Testing a 2-RDM bound against second-order perturbation theory: 6 electrons in 6 orbitals of the molecule CC(=O)C=CO with its O3–C2–C4–C5 dihedral at 180°

The molecule C₄H₆O₂ (SMILES CC(=O)C=CO, with its heavy atoms numbered from the left), turned about its C2–C4 bond so that the dihedral O3–C2–C4–C5 is 180° (from 0°). Bond lengths in Å: C2–O3 1.23; C2–C4 1.45; C4–C5 1.35. We keep 6 electrons in 6 localized RHF/6-31G* orbitals, and freeze the other 40. Filled in the mean field: 1 = σ(C2–C4), 2 = π(C2–O3), 3 = π(C4–C5). Empty: 4 = π*(C4–C5), 5 = π*(C2–O3), 6 = σ*(C2–C4).

H = Σ h_pq E_pq + ½ Σ (pq|rs)(E_pq E_rs − δ_qr E_ps), where E_pq = a_p†a_q + b_p†b_q, and a and b annihilate up and down electrons. Our bounds are for this finite model, defined by these rounded integrals, with h_pq = h_qp, (pq|rs) = (qp|rs) = (rs|pq) and all others zero. Repulsion integrals under 12 were replaced by their mean field. All energies are in millihartree.
h11 = −3060, h22 = −2221, h33 = −2116, h44 = −1601, h55 = −2012, h66 = −1949, h16 = −12, h23 = −133, h24 = 23, h25 = −133, h34 = −290, h35 = −61, h45 = 2
(11|11) = 743, (11|22) = 345, (11|33) = 415, (11|44) = 358, (11|55) = 460, (11|66) = 665, (22|22) = 590, (22|33) = 224, (22|44) = 198, (22|55) = 497, (22|66) = 357, (33|33) = 445, (33|44) = 434, (33|55) = 284, (33|66) = 409, (44|44) = 492, (44|55) = 243, (44|66) = 359, (55|55) = 540, (55|66) = 467, (66|66) = 652
(13|13) = 31, (14|14) = 17, (15|15) = 26, (16|16) = 150, (25|25) = 138, (34|34) = 116, (35|35) = 30, (36|36) = 16, (45|45) = 12, (46|46) = 14, (56|56) = 29
(11|23) = 28, (11|25) = 88, (11|34) = 106, (11|35) = 18, (11|45) = −27, (22|16) = 63, (22|23) = 17, (22|24) = −42, (22|25) = −103, (22|34) = 36, (22|35) = 49, (22|45) = 18, (33|16) = −64, (33|24) = 15, (33|25) = 43, (33|34) = 28, (33|35) = −43, (33|45) = −28, (44|16) = −66, (44|23) = −21, (44|24) = 26, (44|25) = 32, (44|34) = −39, (44|35) = −47, (44|45) = −17, (55|16) = 91, (55|23) = 31, (55|24) = −25, (55|25) = 17, (55|34) = 51, (55|35) = 58, (66|23) = 24, (66|25) = 81, (66|34) = 102, (66|45) = −32
(12|15) = 14, (12|56) = 14, (13|14) = 21, (13|15) = 14, (13|36) = −13, (13|46) = −16, (13|56) = 20, (14|36) = −13, (14|46) = −14, (15|26) = 12, (15|56) = 24, (16|23) = 18, (16|25) = 28, (16|34) = −31, (16|35) = 49, (16|45) = 20, (23|25) = 16, (23|34) = 12, (23|35) = 13, (24|25) = 19, (24|34) = −16, (25|45) = −15, (26|56) = 12, (34|45) = −26, (36|46) = 14

To see why a bound on the energy E of the lowest singlet is loose, we weaken the correlation. Let F = Σ ε_p n_p, where ε is the diagonal of the Fock matrix, and replace H by F + λ(H − F). Does the bound get the energy right to second order in λ, and which conditions make it do so? The variational 2-RDM (two-electron reduced density matrix) lower bound, or bootstrap, is a semidefinite program. Its unknowns are the one- and two-body moments (expectation values), and it minimizes ⟨H⟩ under conditions that the true state meets. The moments that it finds, the minimizer, need not be those of any state. They can be taken real, and averaged over spin rotations and the changes of orbitals' signs that leave H unchanged. We start with the sum rules ⟨N⟩ = 6, ⟨E_pq N⟩ = 6⟨E_pq⟩ and ⟨S²⟩ = 0, and with ⟨O†O⟩ ≥ 0 for every O that removes two electrons (the P condition), adds two (Q) or moves one (G). At each step we try further conditions, shortlist them by their results, and from that list keep the cheapest that gains at least nine tenths as much as the best, as λ → 0 when we aim at weak coupling and otherwise at λ = 1.

For orbital 1, say, α1 = a1†a1, β1 = b1†b1, α1′ = 1 − α1, n1 = E11, m1 = 2 − n1, S1 is its spin, and z1 and d1 project on zero and double occupation. A configuration lists the number of electrons in each orbital. The upper bound comes from a trial state, here the lowest singlet eigenvector, at −9203.839. Its main configurations, with their weights rounded down, are 222000 93.2%, 220200 2.3%, 202020 2.3%, 022002 0.40%, 212010 0.26%, 202110 0.25%. Numbers are computed in floating point unless they are called proved. Proved bounds are rounded outwards. Unproved energies and gains can be off by 1 in their last digit, as we round them so that they add up. Working uses the printed numbers, an expectation value given without working uses the unrounded moments, and a 0 may be a small number rounded.

The ε_p = h_pp + Σ_i [2(pp|ii) − (pi|pi)], summed over filled i, are −828, −493, −424, 246, 276 and 747. The mean-field determinant has ⟨H⟩ = −9142.
Second-order perturbation theory lowers the energy by λ² times the sum over excitations of a squared matrix element divided by the rise in F. That is 138²/1538 ≈ 12.38 for 22→55, 116²/1340 ≈ 10.04 for 33→44, 150²/3150 ≈ 7.14 for 11→66, 4·49²/2275 ≈ 4.22 for 13→56, 4(13² − (−13)·(−31) + 31²)/2245 ≈ 1.30 for 13→46, 4(12² − 12·28 + 28²)/2344 ≈ 1.01 for 12→56, 30²/1400 ≈ 0.64 for 33→55, 2·19²/1508 ≈ 0.48 for 22→45 and 0.92 for the rest, which add up to 38.13.

At λ = 1, ½ and ¼, the lowest singlet's energy less the determinant's, divided by λ², is −61.839, −46.448 and −41.787. The gaps that P, Q and G leave, divided by λ², are 6.808, 4.713 and 4.172. Their limit as λ → 0 comes from another semidefinite program, for the first- and second-order changes in the moments, and is 3.808. It isn't zero, so P, Q and G get even the second-order energy wrong.

Step 1. We aim at weak coupling, and look at λ = ¼, with the lowest eigenvector there as the trial state. We show a few of the moments, rounded, in units of 10⁻⁵. We mostly pick ones that differ a lot from the trial state's, or that a test below depends on.
moment | meaning | trial state | minimizer
d4 | π*(C4–C5) doubly occupied | 62 | 67
z1 | σ(C2–C4) empty | 18 | 22
m2m3 | holes in π(C2–O3) times holes in π(C4–C5) | 3 | 126
n4n5 | electrons in π*(C4–C5) times electrons in π*(C2–O3) | 3 | 130
S1·S4 | spin correlation of σ(C2–C4) and π*(C4–C5) | 1 | 5
S1·S6 | spin correlation of σ(C2–C4) and σ*(C2–C4) | −13 | −21
E61E53 | electrons from σ(C2–C4) to σ*(C2–C4) and from π(C4–C5) to π*(C2–O3) | −2255 | −3246
Against the trial state, the minimizer changes the terms of H that move no electrons by +0.261. Among the others, it saves most on moving two electrons from σ(C2–C4) and π(C4–C5) to π*(C2–O3) and σ*(C2–C4) (−0.243), then two electrons from σ(C2–C4) and π(C2–O3) to π*(C2–O3) and σ*(C2–C4) (−0.081).
With K = n4 + n5 + n6 electrons excited, ⟨K(K − 1)⟩/⟨K⟩ would be 1 for double excitations alone. It is 1.00 in the trial state and 2.22 in the minimizer, whose excitations come in larger bunches.

To leading order, a double excitation's probability is the square of its amplitude, the moment that moves two electrons from given filled to given empty spin orbitals. So the sum of those squares, divided by half the number of excited electrons, should be at most 1 to that order. It is 0.997 in the trial state and 1.183 in the minimizer, which gets more amplitude than it pays for in excited electrons.

To find the numbered tests, we scan thousands of simple inequalities at the minimizer, and pick a few that it breaks, favouring short ones with a large estimated gain.

(1) X = β1′ + β4 − α4 takes integer values, so X(X − 1) ≥ 0.
⟨½X(X − 1)⟩ = ⟨α4 − β1′α4 + β1′β4 − α4β4⟩ = 68.5 − 12.1 + 8.9 − 67.1 = −1.8, which is impossible. The trial state gives 2.97. Mixing in 1.8/4.77 ≈ 38% of the trial state would repair it, so alone it can close at most that much of the gap.

Erdahl's T2 condition is ⟨O†O + OO†⟩ ≥ 0 for any sum O of products of a creator followed by two annihilators. The three-body terms cancel.
(2) This tests the amplitude for moving two electrons from σ(C2–C4) and π*(C2–O3) to π(C2–O3) and σ*(C2–C4) with the T2 operators u = b1†a1a6, v = b2†a1a5 and w = b3†a1a4, writing (u,v) for ⟨u†v + vu†⟩.
(u,u) = ⟨α1β1′α6 + α1′β1α6′⟩ = ⟨α1′ − α1′β1′ − α1′α6 + β1′α6⟩ = 36 − 22 − 36 + 21 = −1, which is already impossible
(v,v) = ⟨α1β2′α5 + α1′β2α5′⟩ = ⟨α1′ − α1′β2′ − α1′α5 + β2′α5⟩ = 36 − 13 − 15 + 70 = 78
(w,w) = ⟨α1β3′α4 + α1′β3α4′⟩ = ⟨α1′ − α1′β3′ − α1′α4 + β3′α4⟩ = 36 − 16 − 9 + 66 = 77
(u,v) = ⟨−a6†b2†b1a5⟩ = 19
(u,w) = ⟨−a6†b3†b1a4⟩ = −13
(v,w) = ⟨−a5†b3†b2a4⟩ = 4
For O = 6u − v + w, (O,O) = 36(−1) + 78 + 77 − 12(19) + 12(−13) − 2(4) = −273, which is impossible. The trial state gives 64. So alone it can close at most 273/337 ≈ 81% of the gap.

T1 is like T2, but for products of three annihilators. T2′ extends T2 by letting each of its two squares add its own single annihilators, on any of the same orbitals, to O. Three sets in braces give the orbitals for each of O's three factors. Doublet or quartet limits O to that spin. We can ask that a few orbitals have a positive reduced density matrix, with only the electron numbers and spins that the other orbitals can complete. Its higher moments are new unknowns, shared with any other condition on those orbitals.
A condition's cost is its number of Lagrange multipliers: one for an equation or inequality, and r(r + 1)/2 for each spin block with r rows, which makes 2034 for P, Q and G.
Several candidates are chosen in advance, with each factor on all the filled or all the empty orbitals. They include two blocks of T2′ that we already expect, together, to get the second order right. To search for good orbitals for another condition, we estimate the gains of many choices at the λ that we look at, solve with up to three of the most promising, and list the best at that λ. Other candidates may just take the orbitals of a numbered test. In all we solve with 17 conditions, and list 13.
condition | cost | gap/λ² at 1 | at ½ | at ¼ | as λ → 0
(1) alone | 1 | 6.808 | 4.702 | 4.156 | 3.788
(2) alone | 1 | 6.268 | 4.031 | 3.530 | 3.239
quartet T1 | 210 | 6.034 | 4.063 | 3.634 | 3.405
density matrices of {1,3,6}, {2,3,5}, {2,4,5} and {3,4,5} | 420 | 4.754 | 2.587 | 1.971 | 1.557
T1 on {1,2,3}{1,2,3}{4,5,6} | 423 | 4.763 | 2.705 | 2.265 | 2.055
T2 on {1,2,3}†{4,5,6}{4,5,6} | 423 | 6.808 | 4.713 | 4.172 | 3.808
T2′ on {1,4,5}†{3,6}{4,5} | 673 | 6.510 | 3.530 | 2.767 | 2.365
T2′ on {1,2,3}†{4,5,6}{4,5,6} | 825 | 4.784 | 1.683 | 0.816 | 0.218
T2′ on {4,5,6}†{1,2,3}{1,2,3} | 825 | 4.703 | 1.666 | 0.816 | 0.286
T2 on {3,4,5}†{2,4,5}{2,3,4,5} | 1206 | 5.008 | 3.171 | 2.709 | 2.441
T1 on {3,4,6}{1,2,4,6}{3,4,5,6} | 1217 | 3.584 | 2.002 | 1.775 | 1.681
T2′ on {1,2,3}†{4,5,6}{4,5,6} plus T2′ on {4,5,6}†{1,2,3}{1,2,3} | 1650 | 4.384 | 1.391 | 0.572 | 0.000
T2 on {4,5,6}†{1,2,3}{4,5,6} | 1863 | 5.422 | 3.138 | 2.445 | 2.035
The cheapest that gets the second order right, to these digits, is T2′ on {1,2,3}†{4,5,6}{4,5,6} plus T2′ on {4,5,6}†{1,2,3}{1,2,3}. We keep T2′ on {1,2,3}†{4,5,6}{4,5,6}.

Step 2. We aim at weak coupling, and look at λ = ¼, with the lowest eigenvector there as the trial state. The unit is now 10⁻⁶.
moment | meaning | trial state | minimizer
m1m2 | holes in σ(C2–C4) times holes in π(C2–O3) | 31 | 761
m2n4 | holes in π(C2–O3) times electrons in π*(C4–C5) | 112 | 1285
n4n5 | electrons in π*(C4–C5) times electrons in π*(C2–O3) | 32 | 1226
E53n4 | an electron from π(C4–C5) to π*(C2–O3), times electrons in π*(C4–C5) | 4 | 139
E61E53 | electrons from σ(C2–C4) to σ*(C2–C4) and from π(C4–C5) to π*(C2–O3) | −22549 | −23579
⟨K(K − 1)⟩/⟨K⟩ is 2.27, against 1.00 in the trial state.

The ratio of squared amplitudes to excited pairs is now 0.997.

(3) This tests the amplitude for moving an electron from π(C4–C5) to π*(C2–O3) with the T2 operators u = b3†a3a4, v = b5†a3a4 and w = b4†a3a5.
(u,u) = ⟨α3β3′α4 + α3′β3α4′⟩ = ⟨α3′ − α3′β3′ − α3′α4 + β3′α4⟩ = 744 − 688 − 695 + 674 = 35
(v,v) = ⟨α3α4β5′ + α3′α4′β5⟩ = ⟨α4 − α3′α4 + α3′β5 − α4β5⟩ = 746 − 695 + 273 − 311 = 13
(w,w) = ⟨α3β4′α5 + α3′β4α5′⟩ = ⟨α5 + α3′β4 − α3′α5 − β4α5⟩ = 716 + 674 − 294 − 311 = 785
(u,v) = ⟨b5†b3α3′ − b5†b3α4⟩ = −38 − 49 = −87
(u,w) = ⟨−a4†b4†b3a5⟩ = −62
(v,w) = ⟨−a5†b5†b4a4⟩ = −128
For O = 4u + 4v + w, (O,O) = 16(35) + 16(13) + 785 + 32(−87) + 8(−62) + 8(−128) = −2751, which is impossible. The trial state gives 2047.

(4) X = α2′ + α6 − α1′ takes integer values, so X(X − 1) ≥ 0.
⟨½X(X − 1)⟩ = ⟨α1′ − α1′α2′ − α1′α6 + α2′α6⟩ = 291 − 187 − 269 + 130 = −35, which is impossible. The trial state gives 20.8.

We solve with 11 conditions, and list 10.
condition | cost | gap/λ² at 1 | at ½ | at ¼ | as λ → 0
(3) with any coefficients | 6 | 4.744 | 1.618 | 0.784 | 0.218
density matrix of {1,2,6} | 105 | 4.614 | 1.628 | 0.793 | 0.209
T1 on {1,2,3}{1,2,3}{4,5,6} | 423 | 4.143 | 1.449 | 0.691 | 0.197
T1 on {1,2,3}{4,5,6}{4,5,6} | 423 | 4.448 | 1.492 | 0.709 | 0.204
T2′ on {4,5,6}†{1,2,3}{1,2,3} | 825 | 4.384 | 1.391 | 0.572 | 0.000
T1 on {2,3,5}{2,4,5}{1,3,4,5,6} | 1312 | 2.358 | 0.832 | 0.426 | 0.183
T2′ on {2,3,4,5}†{4,5}{2,3,5} | 1588 | 3.465 | 1.049 | 0.503 | 0.193
T2′ on {2,3,4,5}†{3,5}{2,4,5} | 1588 | 3.422 | 1.007 | 0.487 | 0.182
density matrices of {1,3,4,5} and {2,3,4,5} | 1720 | 2.290 | 0.619 | 0.310 | 0.159
T2 on {1,2,3}†{1,2,3}{4,5,6} | 1863 | 4.498 | 1.532 | 0.724 | 0.210
The cheapest that gets the second order right, to these digits, is T2′ on {4,5,6}†{1,2,3}{1,2,3}. We keep T2′ on {4,5,6}†{1,2,3}{1,2,3}.

Step 3. We aim at full strength, and look at λ = 1. The unit is now 10⁻⁴.
moment | meaning | trial state | minimizer
m1n5 | holes in σ(C2–C4) times electrons in π*(C2–O3) | 51 | 193
m1n6 | holes in σ(C2–C4) times electrons in σ*(C2–C4) | 219 | 287
m3n5 | holes in π(C4–C5) times electrons in π*(C2–O3) | 87 | 397
n4n5 | electrons in π*(C4–C5) times electrons in π*(C2–O3) | 67 | 406
E61E53 | electrons from σ(C2–C4) to σ*(C2–C4) and from π(C4–C5) to π*(C2–O3) | −991 | −1197
Against the trial state, the minimizer changes the terms of H that move no electrons by +8.01. Among the others, it saves most on moving two electrons from σ(C2–C4) and π(C4–C5) to π*(C2–O3) and σ*(C2–C4) (−2.02), then an electron from π(C4–C5) to π*(C2–O3) (−1.80), then a pair from π(C2–O3) to π*(C2–O3) (−1.09).
⟨K(K − 1)⟩/⟨K⟩ is 1.85, against 1.03 in the trial state.

(5) This tests a diagonal element of T1 on σ(C2–C4), π*(C2–O3) and σ*(C2–C4), with u = a1a5a6.
(u,u) = ⟨α1α5α6 + α1′α5′α6′⟩ = ⟨α1′ − α1′α5 − α1′α6 + α5α6⟩ = 86 − 46 − 83 + 30 = −13, which is impossible. The trial state gives 2.1.

(6) This tests the amplitude for moving an electron from π(C4–C5) to π*(C2–O3) with the T2 operators u = b5†a3a4, v = b3†a3a4 and w = b4†a2a3.
(u,u) = ⟨α3α4β5′ + α3′α4′β5⟩ = ⟨α4 − α3′α4 + α3′β5 − α4β5⟩ = 325 − 290 + 87 − 110 = 12
(v,v) = ⟨α3β3′α4 + α3′β3α4′⟩ = ⟨α3′ − α3′β3′ − α3′α4 + β3′α4⟩ = 322 − 275 − 290 + 284 = 41
(w,w) = ⟨α2α3β4′ + α2′α3′β4⟩ = ⟨1 − α2′ − α3′ − β4 + α2′α3′ + α2′β4 + α3′β4⟩ = 10000 − 330 − 322 − 325 + 80 + 115 + 284 = 9502
(u,v) = ⟨b5†b3α3′ − b5†b3α4⟩ = −21 − 20 = −41
(u,w) = ⟨a4†b4†b5a2⟩ = 2
(v,w) = ⟨a4†b4†b3a2⟩ = 380
For O = 20u + 18v − w, (O,O) = 400(12) + 324(41) + 9502 + 720(−41) − 40(2) − 36(380) = −15694, which is impossible. The trial state gives 15028. So alone it can close at most 15694/30722 ≈ 51% of the gap.

Braces limit O to some orbitals. Three-positivity is ⟨O†O⟩ ≥ 0 for every O with terms of degree one and three, with the three-body moments as new unknowns.
We solve with 10 conditions, and list 7.
condition | cost | gap/λ² at 1 | at ½ | at ¼ | as λ → 0
(6) alone | 1 | 4.246 | 1.391 | 0.572 | 0.000
T1 on {1,5,6} | 37 | 4.261 | 1.334 | 0.547 | 0.000
T1 on {1,2,3}{1,2,3}{4,5,6} | 423 | 3.744 | 1.159 | 0.470 | 0.000
density matrix of {2,3,4,5} | 860 | 2.451 | 0.675 | 0.270 | 0.000
three-positivity on {3,4,5} | 1094 | 3.704 | 1.069 | 0.424 | 0.000
T2 on {1,2,3}†{1,2,3}{4,5,6} | 1863 | 3.973 | 1.190 | 0.475 | 0.000
all of T1 | 2695 | 0.840 | 0.256 | 0.116 | 0.000
We keep all of T1.

Step 4. We aim at full strength, and look at λ = 1.
moment | meaning | trial state | minimizer
m2m3 | holes in π(C2–O3) times holes in π(C4–C5) | 61 | 120
m3n5 | holes in π(C4–C5) times electrons in π*(C2–O3) | 87 | 150
n4n5 | electrons in π*(C4–C5) times electrons in π*(C2–O3) | 67 | 132
E52² | a pair from π(C2–O3) to π*(C2–O3) | −3033 | −3066
E61E53 | electrons from σ(C2–C4) to σ*(C2–C4) and from π(C4–C5) to π*(C2–O3) | −991 | −1042
Against the trial state, the minimizer changes the terms of H that move no electrons by +1.76. Among the others, it saves most on moving two electrons from σ(C2–C4) and π(C4–C5) to π*(C2–O3) and σ*(C2–C4) (−0.50), then a pair from π(C2–O3) to π*(C2–O3) (−0.45), then a pair from π(C4–C5) to π*(C4–C5) (−0.28).

condition | cost | gap/λ² at 1 | at ½ | at ¼ | as λ → 0
T1 on {1,2,3}{4,5,6}{4,5,6} | 423 | 0.840 | 0.256 | 0.116 | 0.000
quartet T2 | 4095 | 0.750 | 0.181 | 0.077 | 0.000
We keep quartet T2.

At λ = 1 the gap is now 0.750, and the error in the second-order energy has gone from 3.808 to 0.000. Leaving out each addition in turn would lose 0.016, 0.054, 0.438 and 0.090 at λ = 1. For comparison, P, Q and G would leave 0.931 with all of T1 at a cost of 2695, or 0.099 with all of T2′ at a cost of 30201.

For the conditions that we kept, the Lagrange multipliers write H as a constant plus terms with nonnegative expectation values (a sum-of-squares certificate, too long to print). Rounding them and the trial state, checking in exact arithmetic and rounding the result outwards proves −9204.590 ≤ E ≤ −9203.839.
Evaluating the certificate in the trial state shows where the remaining gap is, rounded so as to add up: 0.039 in P, 0.049 in Q, 0.304 in G, 0.022 in T2′ on {1,2,3}†{4,5,6}{4,5,6}, 0.048 in T2′ on {4,5,6}†{1,2,3}{1,2,3}, 0.207 in all of T1 and 0.081 in quartet T2.